Local energies of the spin-3/2 Ising chain with a field along x

Each site n ∈ ℤ has a spin Sₙ of length 3/2 (ħ = 1), and

H = Σₙ [SᶻₙSᶻₙ₊₁ − 2.25 Sˣₙ].

Bound the ground-state energy per site, e, by Barta's inequality with Jastrow functions.

Bounds are rounded outwards (lower ones down, upper ones and ⟨H⟩ up). Gaps come from the printed bounds.

No off-diagonal element in the z basis is positive. The ground state is then nonnegative, so for any ψ > 0, e is an average of the local energy Hψ/ψ per site over configurations, and at least its minimum. For spins of length s and z component m, put ψ = φ Π √binomial(2s, s + m). A step from m to m ± 1 then contributes s ∓ m in place of a square root. Single and double arrows are m = ±½ and ±3/2.

For φ = 1 the local energy is −1.125 on the repeated pattern ⇑, −3.125 on ↑, −2.625 on ⇑↑, −4.125 on ⇑↓, −5.625 on ⇑⇓ and −91/24 on ⇑↓↓, and a search of all patterns finds nothing lower than −5.625.

For φ = Πₙ u^((Sᶻₙ)²), lowering Sᶻₙ multiplies φ by u^(−2Sᶻₙ + 1) (with the values before the move).

pattern | local energy | at u = 5/4
⇑ | 2.25 − 3.375u⁻² | 0.0900
↑ | −2 − 1.125u² | −3.7578
⇑↑ | −0.375 − 1.6875u⁻² − 0.5625u² | −2.3339
⇑↓ | −1.875 − 1.6875u⁻² − 0.5625u² | −3.8339
⇑⇓ | −2.25 − 3.375u⁻² | −4.4100
↑↓ | −2.5 − 1.125u² | −4.2578
↑↑↓ | −7/3 − 1.125u² | −4.0911

Each piece of the local energy depends on at most two consecutive spins, so a configuration is a path through overlapping words, and the lowest is a cycle. The table shows a few, including the lowest from a search of them all, the pattern ⇑⇓, so e ≥ −4.41. In units of 1/3200, the pieces that depend on a word's last spin and on none later add up to 288 on ⇑⇑, −10425 on ⇑↑, −15225 on ⇑↓, −14112 on ⇑⇓, −4512 on ↑⇑, −12025 on ↑↑, −13625 on ↑↓, −9312 on ↑⇓, −9312 on ↓⇑, −13625 on ↓↑, −12025 on ↓↓, −4512 on ↓⇓, −14112 on ⇓⇑, −15225 on ⇓↑, −10425 on ⇓↓, 288 on ⇓⇓. With V equal to −1113 on ⇑, 0 on ↑, 0 on ↓, −1113 on ⇓, adding V(word without its first spin) − V(word without its last) brings each to −14112 or more.

For φ = Πₙ u^((Sᶻₙ)²) v^(2 SᶻₙSᶻₙ₊₁), lowering Sᶻₙ multiplies φ by u^(−2Sᶻₙ + 1) v^(−2Sᶻₙ₋₁ − 2Sᶻₙ₊₁).

pattern | local energy | at u = 10/9, v = 9/10
⇑ | 2.25 − 3.375u⁻²v⁻⁶ | −2.8940
↑ | 0.25 − 2.25v⁻² − 1.125u²v² | −3.6528
⇑↑ | 0.75 − 1.6875u⁻²v⁻² − 1.125v⁻⁶ − 0.5625u²v⁶ | −3.4234
⇑↓ | −0.75 − 1.6875u⁻²v² − 1.125v⁶ − 0.5625u²v⁻⁶ | −3.7618
⇑⇓ | −2.25 − 3.375u⁻²v⁶ | −3.7028
↑↓ | −0.25 − 2.25v² − 1.125u²v⁻² | −3.7872

With words of three spins, the search finds no cycle below the pattern ↑↓, so e ≥ −3.7872.

A matrix-product state of bond dimension 32 gives e ≤ −3.566. Each row below optimizes one factor for every product of z components of its type and of even degree. The factors printed above were simplified, so a row of the same type can do better. A gap is the distance to −3.566 as a fraction of |e| ≈ 3.566.

products | factors | e ≥ | gap | some lowest patterns | ⟨H⟩ in ψ | time
one site | 1 | −4.328 | 21% | ⇑⇓, ↑↓ | −3.141 | 0.01 s
pairs, distance ≤ 1 | 2 | −3.754 | 5.3% | ⇑↓, ⇑⇓, ↑↓ | −3.533 | 0.01 s
pairs, distance ≤ 2 | 3 | −3.690 | 3.5% | ⇑⇓↑↓, ⇑↑⇑⇓↓⇓, ⇑↓⇑⇓↑⇓ | −3.5580 | 0.02 s
pairs, distance ≤ 3 | 4 | −3.658 | 2.6% | ↑⇓, ⇑↑⇑⇓, ⇑↓↑⇓ | not computed | 0.1 s
degree ≤ 4, distance ≤ 2 | 12 | −3.633 | 1.9% | ⇑⇓, ↑↓, ↑↑↓↓ | −3.5583 | 0.4 s
degree ≤ 4, distance ≤ 3 | 23 | −3.611 | 1.3% | ⇑, ⇑⇓, ↑⇓ | not computed | 4 s

So local energies and that state give −3.611 ≤ e ≤ −3.566. The lower bound comes from the optimized factors of the row “degree ≤ 4, distance ≤ 3”, by a separate certificate that is not printed. For comparison, locally translation-invariant density matrices on three spins give e ≥ −3.624 (0.06 s), a gap of 0.058, which is 1.3 times wider than the 0.045 of local energies.